Ground-state bootstrap of three planar rotors with antiferromagnetic coupling

The angles φⱼ have period 2π, and nⱼ = −i ∂/∂φⱼ has no cut-off. H = n₁² + n₂² + 0.5n₃² + V, with
  V = −6 cos 2φ₁ + 2 cos(φ₁ − φ₃) + 2 cos(φ₁ − φ₂) + 2 cos 2φ₂.
Bound the ground energy E₀ on both sides.

Bounds are rounded outwards (lower ones down, upper ones up). Gaps and growth factors come from the printed numbers.

The ground state is invariant under (φ₁, φ₂, φ₃) → (−φ₁, −φ₂, −φ₃) and (φ₁, φ₂, φ₃) → (φ₁ + π, φ₂ + π, φ₃ + π). For an angle θ, write i[H, θ] = 2κm with [θ, m] = i, and V′ = i[m, V]. The stationarity of m sin tθ is the recursion 2κt⟨m cos tθ m⟩ = ⟨V′ sin tθ⟩ − ½κt³⟨cos tθ⟩. For instance, at t = 1:
  θ = 2φ₁: κ = 4, m = 0.5n₁, V′ = 6 sin 2φ₁ − sin(φ₁ − φ₃) − sin(φ₁ − φ₂)
    ⟨m cos θ m⟩ = (6 − 4⟨cos 2φ₁⟩ − ⟨cos(φ₁ + φ₂)⟩ − ⟨cos(φ₁ + φ₃)⟩ − 6⟨cos 4φ₁⟩ + ⟨cos(3φ₁ − φ₃)⟩ + ⟨cos(3φ₁ − φ₂)⟩)/16
  θ = φ₁ − φ₃: κ = 1.5, m = (2n₁ − n₃)/3, V′ = (24 sin 2φ₁ − 6 sin(φ₁ − φ₃) − 4 sin(φ₁ − φ₂))/3
    ⟨m cos θ m⟩ = (−12 + 48⟨cos(φ₁ + φ₃)⟩ − 9⟨cos(φ₁ − φ₃)⟩ − 8⟨cos(φ₂ − φ₃)⟩ − 48⟨cos(3φ₁ − φ₃)⟩ + 12⟨cos(2φ₁ − 2φ₃)⟩ + 8⟨cos(2φ₁ − φ₂ − φ₃)⟩)/36
  θ = φ₁ − φ₂: κ = 2, m = 0.5n₁ − 0.5n₂, V′ = 6 sin 2φ₁ − sin(φ₁ − φ₃) − 2 sin(φ₁ − φ₂) + 2 sin 2φ₂
    ⟨m cos θ m⟩ = −0.25 + 0.5⟨cos(φ₁ + φ₂)⟩ − 0.25⟨cos(φ₁ − φ₂)⟩ − 0.125⟨cos(φ₂ − φ₃)⟩ − 0.75⟨cos(3φ₁ − φ₂)⟩ + 0.125⟨cos(2φ₁ − φ₂ − φ₃)⟩ + 0.25⟨cos(2φ₁ − 2φ₂)⟩ + 0.25⟨cos(φ₁ − 3φ₂)⟩

For a real periodic F, H is the local energy ε = (H exp F)/exp F plus a positive form in the operators ∂ⱼ − ∂ⱼF. Take
  F = 0.7 cos 2φ₁ − 0.3 cos(φ₁ − φ₃) − 0.3 cos(φ₁ − φ₂) − 0.3 cos 2φ₂
  ∂₁F = −1.4 sin 2φ₁ + 0.3 sin(φ₁ − φ₃) + 0.3 sin(φ₁ − φ₂)
  ∂₂F = −0.3 sin(φ₁ − φ₂) + 0.6 sin 2φ₂
  ∂₃F = −0.3 sin(φ₁ − φ₃)
  ε = −1.3175 − 3.2 cos 2φ₁ + 0.24 cos(φ₁ + φ₂) + 0.42 cos(φ₁ + φ₃) + 1.55 cos(φ₁ − φ₃) + 1.4 cos(φ₁ − φ₂) + 0.8 cos 2φ₂ − 0.09 cos(φ₂ − φ₃) + 0.98 cos 4φ₁ − 0.42 cos(3φ₁ − φ₃) − 0.42 cos(3φ₁ − φ₂) + 0.0675 cos(2φ₁ − 2φ₃) + 0.09 cos(2φ₁ − φ₂ − φ₃) + 0.09 cos(2φ₁ − 2φ₂) + 0.18 cos(φ₁ − 3φ₂) + 0.18 cos 4φ₂
A sum of squares proves ε ≥ −6.4, so E₀ ≥ −6.4. With more harmonics,
  F = 0.74 cos 2φ₁ − 0.33 cos(φ₁ + φ₃) − 0.67 cos(φ₁ − φ₃) − 0.3 cos(φ₁ − φ₂) − 0.3 cos 2φ₂ − 0.03 cos 4φ₁ + 0.04 cos(3φ₁ − φ₃)
  ε = −1.79835 − 2.65805 cos 2φ₁ + 0.264 cos(φ₁ + φ₂) + 0.511 cos(φ₁ + φ₃) + 1.3058 cos(φ₁ − φ₃) + 1.4 cos(φ₁ − φ₂) + 0.8 cos 2φ₂ − 0.099 cos(φ₂ + φ₃) − 0.201 cos(φ₂ − φ₃) − 0.11055 cos 2φ₃ + 0.5822 cos 4φ₁ − 0.036 cos(3φ₁ + φ₂) − 0.5688 cos(3φ₁ + φ₃) − 0.6512 cos(3φ₁ − φ₃) − 0.444 cos(3φ₁ − φ₂) + 0.036 cos(2φ₁ + φ₂ − φ₃) + 0.081675 cos(2φ₁ + 2φ₃) + 0.369675 cos(2φ₁ − 2φ₃) + 0.099 cos(2φ₁ − φ₂ + φ₃) + 0.201 cos(2φ₁ − φ₂ − φ₃) + 0.09 cos(2φ₁ − 2φ₂) + 0.18 cos(φ₁ − 3φ₂) + 0.18 cos 4φ₂ − 0.1776 cos 6φ₁ + 0.0396 cos(5φ₁ + φ₃) + 0.258 cos(5φ₁ − φ₃) + 0.036 cos(5φ₁ − φ₂) − 0.0938 cos(4φ₁ − 2φ₃) − 0.036 cos(4φ₁ − φ₂ − φ₃) + 0.0072 cos 8φ₁ − 0.0144 cos(7φ₁ − φ₃) + 0.0076 cos(6φ₁ − 2φ₃)
Now ε ≥ −5.84, so E₀ ≥ −5.84.

At level L, an operator O combines products of up to L of V's exponentials, and of up to L − 1 with one nⱼ. Every state has ⟨O†O⟩ ≥ 0, and the ground state is stationary and has ⟨O†[H, O]⟩ ≥ 0 too. The least and greatest ⟨H⟩ that they allow bound E₀, by exactly checked semidefinite duals. The gap is from the lower bound to the best trial energy, relative to the energy gained from V, −E₀ ≈ 4.93.

L | operators | lower, from ⟨O†O⟩ alone | lower | upper | gap | seconds
1 | 12 | −5.63 | −5.44 | none | 0.10 | 0.1
2 | 64 | −4.996 | −4.956 | −2.58 | 0.0049 | 8

Trial states give E₀ ≤ −4.85 (a product state) and E₀ ≤ −4.932 (all |nⱼ| ≤ 9). With constraints left out at level 2:

restriction | lower | distance from the best trial energy grows by
no exponential multiplies an nⱼ | −5.07 | ×5.8
⟨O†[H, O]⟩ ≥ 0 only at level 1, stationarity kept | −4.991 | ×2.5
no new operator uses 2φ₁ | −5.14 | ×8.7
no new operator uses φ₁ − φ₂ | −4.993 | ×2.5
no new operator uses 2φ₂ | −4.992 | ×2.5

The constraints bound other means too. The last two columns are uncertified.

mean of | certified at level 2, with ⟨H⟩ ≤ the trial energy | an optimum of ⟨O†O⟩ ≥ 0 at level 1 | product state
cos(φ₁ − φ₂) | [−0.450, −0.377] | −0.40 | −0.37
cos(φ₁ − φ₃) | [−0.775, −0.743] | −0.77 | −0.75
cos 2φ₁ | [0.699, 0.721] | 0.71 | 0.73
cos 2φ₂ | [−0.289, −0.207] | −0.36 | −0.22
n₁² | [1.47, 1.59] | 1.13 | 1.56
n₁n₂ | [−0.087, −0.043] | −0.067 | 0 within 10⁻⁴
n₃² | [0.53, 0.66] | 0.46 | 0.61

Second-order perturbation theory gives −7.33, which is provably too low. The harmonic approximation min V + ½Σω, with min V ≈ −10.327 and ω ≈ 1.36, 3.92, 7.27, gives −4.052, which is provably too high.